Weighted clusters for the spin-1/2 XXZ model in a field on the square lattice, Δ = 3, h = 1.5

Spins 1/2 sit on the infinite square lattice. Its 2D cell has one site (A), and A(1,0) is A shifted by (1,0) cells. Each cell's two bonds are equivalent, with J = 1: A–A(1,0), A–A(0,1).
H = Σ J (SˣᵢSˣⱼ + SʸᵢSʸⱼ + Δ SᶻᵢSᶻⱼ) − h Σ Sᶻᵢ counts each bond once, with Δ = 3, h = 1.5 and ħ = 1. Bound the ground-state energy per site, e.

Bounds are rounded outwards (lower ones down, upper ones up). Gaps and percentages come from the printed numbers.

Let t be the mean of ⟨SˣSˣ + SʸSʸ⟩ over the bonds, z that of ⟨SᶻSᶻ⟩ over the bonds and m that of ⟨Sᶻ⟩ over the sites. Then e = 2t + 6z − 1.5 m. Let each bond take the field 0.375 |J| from each end. One bond splits by its total Sᶻ, with levels −1.25, −0.25, 0.375, 1.125. Term by term, e ≥ −2 × 1.25 = −2.5000.

Any state bounds e from above. These repeat a unit along the given cell vectors, perhaps with commuting or disjoint gates on top, so that interval arithmetic can evaluate them on the infinite lattice.
optimized unit | repeated by | e ≤
two unentangled spins | (1,1) (1,−1) | −1.5 + 10⁻⁶
two spins with 4 commuting gates exp(−iθSᶻSᶻ), one a bond, in local axes | (1,1) (1,−1) | −1.5542
one 16-site cluster | (4,0) (0,4) | −1.5416
one 16-site cluster joined by three 4-site gates | (4,0) (0,4) | −1.5554

For Anderson's cluster bound, spread one cell's total couplings, 2 for t, 6 for z and −1.5 for m, over the matching terms in a cluster, to make an operator W. Averaged over its symmetry copies, ⟨W⟩ = e in the ground state, so e ≥ λ for its lowest eigenvalue λ. The weights can be tuned, and other terms added with weights that cancel over equivalent places, since neither changes that average. These are six of 37 clusters tried with tuned weights, each the best trade-off of bound and simplicity in its size range, except IV, picked as a weaker contrast:
I, A with its four neighbours: A, A(1,0), A(−1,0), A(0,1), A(0,−1)
II, A with its four neighbours and two further sites: A, A(−1,0), A(1,0), A(0,1), A(0,−1), A(−1,1), A(−1,−1)
III, a bond with its six neighbours: A, A(1,0), A(−1,0), A(2,0), A(0,1), A(0,−1), A(1,1), A(1,−1)
IV, A with its four neighbours and four further sites: A, A(1,0), A(−1,0), A(0,1), A(0,−1), A(2,0), A(−2,0), A(0,2), A(0,−2)
V, a square with its eight neighbours: A, A(1,0), A(1,1), A(0,1), A(−1,0), A(0,−1), A(2,0), A(1,−1), A(−1,1), A(0,2), A(2,1), A(1,2)
VI, a square with its eight neighbours and two further sites: A, A(1,0), A(1,1), A(0,1), A(−1,0), A(1,2), A(−1,1), A(0,2), A(0,−1), A(2,1), A(2,0), A(1,−1), A(−1,−1), A(2,2)

The table has certified lower bounds on e, with the number of free weights in brackets. The gap is from a row's best bound to the best trial state's energy, relative to that energy's magnitude, 1.5554.
cluster | sites | bonds | equal weights | tuned weights | added pair terms | added three-site terms | gap | seconds
I | 5 | 4 | −2.0562 | −1.6124 (1) | none free | none free | 3.7% | 0.2
II | 7 | 8 | −1.7216 | −1.5787 (12) | −1.5674 (22) | −1.5626 (77) | 0.46% | 0.6
III | 8 | 9 | −1.6099 | −1.5663 (8) | −1.5644 (14) | −1.5621 (47) | 0.43% | 0.9
IV | 9 | 8 | −1.7804 | −1.5885 (4) | −1.5661 (6) | −1.5620 (14) | 0.42% | 1
V | 12 | 16 | −1.5983 | −1.5598 (5) | −1.5589 (11) | −1.5564 (61) | 0.064% | 12
VI | 14 | 20 | −1.6926 | −1.5595 (12) | −1.5587 (44) | not run | 0.21% | 22
On V, tuned weights close 90% of the gap from −1.5983, added pair terms 2.1% and added three-site terms 5.8%.

Number the sites of V from 1 to 12. Each row's terms share its weight evenly.
for | terms | equal weight | mean in a ground state of that W | tuned weight
t | 1–2, 1–4, 2–3, 3–4 | 0.5 | −0.062 | 0.78
t | 1–5, 1–6, 2–7, 2–8, 3–11, 3–12, 4–9, 4–10 | 1 | −0.086 | 1.11
t | 5–9, 6–8, 7–11, 10–12 | 0.5 | −0.167 | 0.11
z | 1–2, 1–4, 2–3, 3–4 | 1.5 | −0.231 | 4.87
z | 1–5, 1–6, 2–7, 2–8, 3–11, 3–12, 4–9, 4–10 | 3 | −0.229 | 1.87
z | 5–9, 6–8, 7–11, 10–12 | 1.5 | −0.243 | −0.74
m | 1, 2, 3, 4 | −0.5 | 0.000 | −1.34
m | 5, 6, 7, 8, 9, 10, 11, 12 | −1 | 0.000 | −0.16
Equal weights let t be −0.167 on 5–9 but −0.062 on the equivalent 1–2. Tuning gives these two terms the weights 0.028 and 0.20, and both means become −0.061 in a mixture of the tuned W's lowest states. For total Sᶻ = −2, −1, 0, 1, 2, W's lowest levels are −1.4851, −1.5217, −1.5598, −1.5584, −1.5584, and no other sector goes below the least of them. With these rounded weights, interval Cholesky factorization proves W ≥ −1.5598, so e ≥ −1.5598.

That optimum still tells apart operators that the lattice makes equivalent. Added terms equalize the set below, the best of up to four tried, using one of the six further free weights.
added terms | mean beforehand | weight
Sᶻ₁Sᶻ₁₁, Sᶻ₁Sᶻ₁₂, Sᶻ₄Sᶻ₇, Sᶻ₄Sᶻ₈, Sᶻ₃Sᶻ₅, Sᶻ₃Sᶻ₆, Sᶻ₂Sᶻ₉, Sᶻ₂Sᶻ₁₀ | −0.235 | 0.9
Sᶻ₅Sᶻ₈, Sᶻ₅Sᶻ₁₀, Sᶻ₆Sᶻ₇, Sᶻ₈Sᶻ₁₁, Sᶻ₆Sᶻ₉, Sᶻ₉Sᶻ₁₂, Sᶻ₁₀Sᶻ₁₁, Sᶻ₇Sᶻ₁₂ | −0.236 | −0.9
The eight earlier weights are now 0.8, 1.19, 0.01, 4.86, 1.2, −0.06, −1.46, −0.04. With this rounding, W ≥ −1.5594, so e ≥ −1.5594, a gain of 0.0004. The table's −1.5589 comes from a separate certificate, with all eleven free weights tuned to seven decimals.

The best lower bound is the table's entry for V with added three-site terms, whose certificate isn't printed. So −1.5564 ≤ e ≤ −1.5554. Diagonalizing 16 sites with periods (4,0) (0,4) gives an uncertified −1.5559.

Retuning cluster V, without added terms, at other values of h gives these bounds, beside its uncertified means:
h | e ≥ | t | z | m
0 | −1.5573 | −0.06 | −0.24 | 0.00
0.5 | −1.5575 | −0.06 | −0.24 | 0.001
1 | −1.5583 | −0.06 | −0.24 | 0.002
2 | −1.5620 | −0.06 | −0.24 | 0.005
2.5 | −1.5646 | −0.07 | −0.24 | 0.01
3.5 | −1.5712 | −0.07 | −0.23 | 0.01
Used as a trial state at another h, the original ground state has energy e + (−m)(h − 1.5), which can't be below that row's bound. Since e ≤ −1.5554, h = 3.5 gives m ≤ (−1.5712 + 1.5554)/(−2) ≤ 0.008 and h = 0 gives m ≥ (−1.5573 + 1.5554)/1.5 ≥ −0.002.